Rabi-coupled bosons on the kagome lattice at filling 1

Each site of the infinite kagome lattice (corner-sharing triangles) holds any number of bosons a and b, with n = n_a + n_b. A site has 4 neighbours.
H = −Σ_⟨ij⟩ K_ij + Σ u_i, with K_ij = a_i†a_j + b_i†b_j + h.c. and u = 10n_a(n_a − 1) + 10n_b(n_b − 1) − 10n_a n_b − (3/2)(a†b + b†a).
Bound e, the lowest energy per site at mean density ⟨n⟩ = 1.

Bounds and percentage ranges are rounded outwards (lower ends down, upper ends up). Gaps and other percentages come from the printed numbers.

Anderson's bound writes H as a sum of overlapping cluster Hamiltonians h, each at least its lowest level. A chemical potential handles the density: replacing u by v = u + 6n shifts e by 6. Each h conserves N = Σ n, so small N can be diagonalized (levels at or near the minimum are rounded down, to certified floors). For the tail of large N, h is bounded by a sum of one-site floors, since ±K_ij ≤ n_i + n_j, and minimizing over the composition, with a†b + b†a ≤ n, gives u ≥ (5/2)n² − (23/2)n.
A bond has h = −K₁₂ + ¼(v₁ + v₂). On |b, b⟩, |a, b⟩, |a, a⟩, |b², 0⟩, |ab, 0⟩, |a², 0⟩ (symmetrized) it is [3, −(3/8)√2, 0, −2, 0, 0; −(3/8)√2, 3, −(3/8)√2, 0, −2, 0; 0, −(3/8)√2, 3, 0, 0, −2; −2, 0, 0, 8, −(3/8)√2, 0; 0, −2, 0, −(3/8)√2, 1/2, −(3/8)√2; 0, 0, −2, 0, −(3/8)√2, 8]. For N = 0…7 the lowest levels are 0, 0.125, −0.739, −0.444, −0.692, 0.915, 2.397, 4.836. For whole n the floor is 0.625n² − 2.375n ≥ 2n − 7.5 on each end, so h ≥ 2N − 15, which is at least 1 from N = 8 on. So e ≥ −6 + 2 × (−0.739) ≥ −7.478.

Trial states bound e from above. The best Gutzwiller product of one-site states that was found has probabilities P(0), P(1), … ≈ 0.366, 0.298, 0.307, 0.028, 0.001, <0.001, … with |⟨a⟩| = 0.59 and |⟨b⟩| = 0.59. From its unrounded amplitudes, on-site energy −3.5927 and hopping −2.8219 give e ≤ −6.414. Products of clusters of 2 sites, holding 1/4 of the bonds, give −6.437. Those of 3 sites, holding 1/2 of the bonds, give −6.468.

In the table, a cluster's bonds first have equal weights within a class, each with its share of its ends. Then each u, n and bond gets its own weight. The chemical potential is optimized for every entry. Sectors up to the listed N are certified one by one, on symmetric states, which hold the lowest level by Perron–Frobenius. Gaps from the reweighted bounds to −6.468 are relative to T = 2.85, the size of the hopping energy in the cluster product.
clusters | sites | N ≤ | states in the largest sector | e ≥ (equal) | e ≥ (reweighted) | gap | seconds
bonds | 2 | 18 | 670 | −7.478 | −7.478 | 35% | 0.3
pairs of adjacent bonds | 3 | 13 | 4368 | −6.938 | −6.917 | 16% | 0.6
triangles | 3 | 13 | 1512 | −6.883 | −6.883 | 15% | 0.2

At the optimum the 3-site cluster has N = 2 and 4 with weights 0.50 and 0.50, and P(n) ≈ 0.390, 0.240, 0.351, 0.018, 0.001, <0.001, …, against 0.366, 0.297, 0.310, 0.026, 0.001, <0.001, … in the cluster product. Thus −6.883 ≤ e ≤ −6.468, and the Gutzwiller bound is too high by 1.8% to 17% of T.

With the hopping scaled by s, using reweighted triangles:
s | e ≥ | Gutzwiller e ≤
1/4 | −5.256 | −5.148
1/2 | −5.608 | −5.259
3/4 | −6.177 | −5.756
5/4 | −7.672 | −7.153
3/2 | −8.511 | −7.941
2 | −10.279 | −9.611
As e is concave in s, the true hopping energy at s = 1 is at least (−10.279 + 6.468)/1 = −3.811 and at most (−6.468 + 5.608)/0.5 = −1.72.